The scattering length of the finite-range potential 2 − r⁴ in the s wave, bounded by its Born series

In the continuum in three dimensions, H = −∇² + g v(r) (ħ = 1, mass ½), with v(r) = 2 − r⁴ for r < 1 and v = 0 beyond. At zero energy and ℓ = 0 the radial function R approaches 1 − a/r. How tightly do N Born terms confine a at g = 5 and g = −0.89, and what changes with ℓ = 1?

Bounds are rounded outwards (lower ones down, upper ones up), as is the limit on the eigenvalues x, but coefficients in formulas go to the nearest. Percentages, except shares of μ, come from the printed numbers.

Expand R = Σ(−g)ⁿfₙ from the free solution f₀ = 1. Later orders are bounded and solve −fₙ₊₁″ − 2fₙ₊₁′/r = v fₙ with fₙ₊₁′(1) = −fₙ₊₁(1). Then a = m₀g − m₁g² + m₂g³ − …, with mₙ = fₙ₊₁(1).

v f₀ = 2 − r⁴
f₁ = 5/6 − r²/3 + r⁶/42
m₀ = 11/21 ≈ 0.5238095
v f₁ = 5/3 − 2r²/3 − 5r⁴/6 + 8r⁶/21 − r¹⁰/42
f₂ = 289/504 − 5r²/18 + r⁴/30 + 5r⁶/252 − r⁸/189 + r¹²/6552
m₁ = 4222/12285 ≈ 0.3436711
v f₂ = 289/252 − 5r²/9 − 1277r⁴/2520 + 20r⁶/63 − 83r⁸/1890 − 5r¹⁰/252 + 55r¹²/9828 − r¹⁶/6552
f₃ = 7927259/20638800 − 289r²/1512 + r⁴/36 + 1277r⁶/105840 − 5r⁸/1134 + 83r¹⁰/207900 + 5r¹²/39312 − 11r¹⁴/412776 + r¹⁸/2240784
m₂ = 2468315/10783773 ≈ 0.2288916
m₃ ≈ 0.1526781, m₄ ≈ 0.1018585, m₅ ≈ 0.06795574

These are moments of a positive measure μ on the eigenvalues x of the Birman–Schwinger kernel K = √v (−∇²)⁻¹ √v, and a = ∫ g dμ/(1 + gx). Here Tr K = 5/6 ≈ 0.83333, which exceeds each x, so 0 < x < 1/1.2. For g > −1.2, Jensen's inequality for dμ shows that (11g/21)/(1 + 4222g/6435) is below a for repulsion and above it for attraction. For x dμ it gives a ≤ 11g/21 − (4222g²/12285)/(1 + 0.666019g). For (1 − 1.2x)dμ, whose mean is (m₁ − 1.2m₂)/(m₀ − 1.2m₁) ≈ 0.619378, it gives a ≥ 0.433906g/(1 + 0.619378g) + 0.0899031g/(1 + 5g/6). With m₀m₂ − m₁² ≈ 0.0017857, m₀m₃ − m₁m₂ ≈ 0.0013108 and m₁m₃ − m₂² ≈ 0.000079681, the two-point Gauss rule sharpens the first formula to (11g/21 + 0.0408197g²)/(1 + 0.734028g + 0.0446205g²). Decimals are shown rounded, while these formulas, the Born sums and the bounds use unrounded ones. The tables use such rules for N moments, fixing nodes at the ends of the range as needed (Radau, Lobatto), and gaps are relative to a as found by direct integration.

At g = 5 the series diverges, its radius being below m₀/m₁ ≈ 1.524:
N | Born sum | lower | upper | gap
1 | 2.619 | 0.506 | 2.62 | 336%
2 | −5.973 | 0.611 | 0.957 | 55%
3 | 22.64 | 0.616 | 0.6349 | 3.0%
4 | −72.79 | 0.62906 | 0.6334 | 0.69%
5 | 245.5 | 0.62909 | 0.629223 | 0.021%
6 | −816.3 | 0.62920691 | 0.629220 | 0.0021%
Direct integration (uncertified) gives 0.62920725, so the upper bound has 97% of the slack at N = 4. The hard sphere's a ≤ 1 beats the upper bound up to N = 1.

At g = −0.89 the sector has no bound state, since 0.89 < 1.2:
N | Born sum | lower | upper | gap
1 | −0.4662 | −1.81 | −0.46 | 119%
2 | −0.7384 | −1.52 | −1.120 | 35%
3 | −0.8998 | −1.171 | −1.13464 | 3.2%
4 | −0.9956 | −1.1381 | −1.1355764 | 0.22%
5 | −1.052 | −1.135603 | −1.13558322 | 0.0017%
Direct integration (uncertified) gives −1.13558337, so the four-term sum misses by 12% and the Gauss rule by 0.00061%.

With ℓ = 1, R approaches r − a/r², R/r = Σ(−g)ⁿfₙ, f₀ = 1 and −fₙ₊₁″ − 4fₙ₊₁′/r = v fₙ with fₙ₊₁′(1) = −3fₙ₊₁(1):
v f₀ = 2 − r⁴
f₁ = 5/18 − r²/5 + r⁶/54
m₀ = 13/135 ≈ 0.09629630
v f₁ = 5/9 − 2r²/5 − 5r⁴/18 + 32r⁶/135 − r¹⁰/54
f₂ = 517/9720 − r²/18 + r⁴/70 + 5r⁶/972 − 4r⁸/1485 + r¹²/9720
m₁ = 1354/93555 ≈ 0.01447277
v f₂ = 517/4860 − r²/9 − 335r⁴/13608 + 16r⁶/243 − 409r⁸/20790 − 5r¹⁰/972 + 31r¹²/10692 − r¹⁶/9720
f₃ = 1841909/202078800 − 517r²/48600 + r⁴/252 + 335r⁶/734832 − 2r⁸/2673 + 409r¹⁰/2702700 + r¹²/34992 − 31r¹⁴/2544696 + r¹⁸/3674160
m₂ ≈ 0.002320861
m₃ ≈ 0.0003774374
Now Tr K = 5/18 ≈ 0.27778 and Tr K² = 71/2430 ≈ 0.029218, so 0 < x < 1/5.8. For g > −5.8, 0.0235320g/(1 + 0.0818970g) + 0.0727643g/(1 + 5g/29) ≤ a ≤ 13g/135 − (1354g²/93555)/(1 + 0.160361g). At g = 5 that is 0.27886 ≤ a ≤ 0.28068, around the integrated 0.279831, a gap of 0.65% instead of 3.0%. The Gauss rule (13g/135 + 0.00444797g²)/(1 + 0.196485g + 0.00542924g²) gives a ≥ 0.279810. Numerically, the largest x is 1/6.121 instead of 1/1.499, and its share of μ 90% instead of 98%.